Diffusion coefficient of an exclusion process with neighbour-dependent hopping

Each site of an infinite chain is empty (0) or holds a particle (1). Strings of adjacent sites change at these rates:
0100 ⇌ 0010: 2 both ways
0101 ⇌ 0011: 1 both ways
1100 ⇌ 1010: 1 both ways
1101 ⇌ 1011: 2 both ways
In equilibrium the sites are independent, and 0, 1 have probabilities 1/2, 1/2. Particles are conserved, so there is no gap: if nothing else is conserved, hydrodynamics predicts that a wave of small wave number k relaxes at the rate Dk². Bound the Green–Kubo coefficient D.

Bounds are rounded outwards (lower ones down, upper ones up). Percentages come from the printed bounds, and the one after “at least” is rounded down.

The density is 1/2, and the particle number's variance per site is χ = 1/4. By the Varadhan–Spohn formula, Dχ is the infimum of ΣPc(d + δG)². The sum is over the forward moves, of probability P, rate c and particle displacement d, and δG is the change in any weighted count G of local patterns. G = 0 gives Dχ ≤ (1/16)(2) + (1/16) + (1/16) + (1/16)(2) = 3/8, so D ≤ 3/2.

Upper bounds. Let N count a pattern, with * for any site. Scaling one count optimally removes b²/A, where b = ΣPc·d·δG and A = ΣPc·δG². For G = N(1*11) − N(11*1), the flux Pc splits by (d, δG) as (1, −1): 9/128, (1, 0): 3/16, (1, 1): 13/128, (1, 2): 1/64. The distinct gains from a pattern of up to 4 sites that contains no 0, alone or less its mirror image:
G | b | A | D ≤
N(1*11) | 1/32 | 9/64 | 1.473
N(1*11) − N(11*1) | 1/16 | 15/64 | 1.434

Lower bounds. Take other reversible rates a, of either sign, on the same moves, such that forward minus backward rates in a window equal h(window less its last site) − h(window less its first). Then ΣPa·δG = 0 for every G, and Cauchy–Schwarz gives Dχ ≥ (ΣPad)²/Σ(Pa²/c).
With each rule padded to 4 sites, take a = 1 for 0100→0010, 1 for 0101→0011, 1 for 1100→1010, 1 for 1101→1011. Then h = [*1*], where brackets test a pattern. So Dχ ≥ (1/4)²/(3/16), and D ≥ 4/3.
With each rule padded to 6 sites, take a = 6 for 001000→000100, 5 for 001001→000101, 5 for 101000→100100, 4 for 101001→100101, 4 for 001010→000110, 5 for 001011→000111, 3 for 101010→100110, 4 for 101011→100111, 4 for 011000→010100, 3 for 011001→010101, 5 for 111000→110100, 4 for 111001→110101, 4 for 011010→010110, 5 for 011011→010111, 5 for 111010→110110, 6 for 111011→110111. Then h = 6[**1**] − [**1*1] − 2[**11*] + 2[**111] + [*1**1] + [*1*1*] − 2[*1*11] − 2[*11**] + 2[*111*] + [1**1*] − [1*1**] − 2[11*1*] + 2[111**]. So Dχ ≥ (9/8)²/(117/32), and D ≥ 18/13.

Optimizing over all patterns, or all such rates, within a window:
sites | independent choices of a | D ≥ | D ≤ | seconds
2 | – | – | 1.500 | <0.01
3 | – | – | 1.500 | <0.01
4 | 2 | 1.333 | 1.434 | <0.01
5 | – | – | 1.4269 | 0.01
6 | 4 | 1.384 | 1.4246 | 0.05
7 | – | – | 1.4239 | 0.2
8 | 10 | 1.4163 | 1.4237 | 0.8
10 | 32 | 1.4208 | – | 1

So 1.4208 ≤ D ≤ 1.4237, a width of 0.20% of the upper bound. The uncorrelated estimate G = 0 is too high by at least 5.3%. With the same rates at other densities (a on 8 sites, G on 7):
density | bound from G = 0 | D ≥ | D ≤
1/10 | 1.820 | 1.809 | 1.811
1/4 | 1.625 | 1.579 | 1.584
3/4 | 1.625 | 1.579 | 1.584
9/10 | 1.820 | 1.809 | 1.811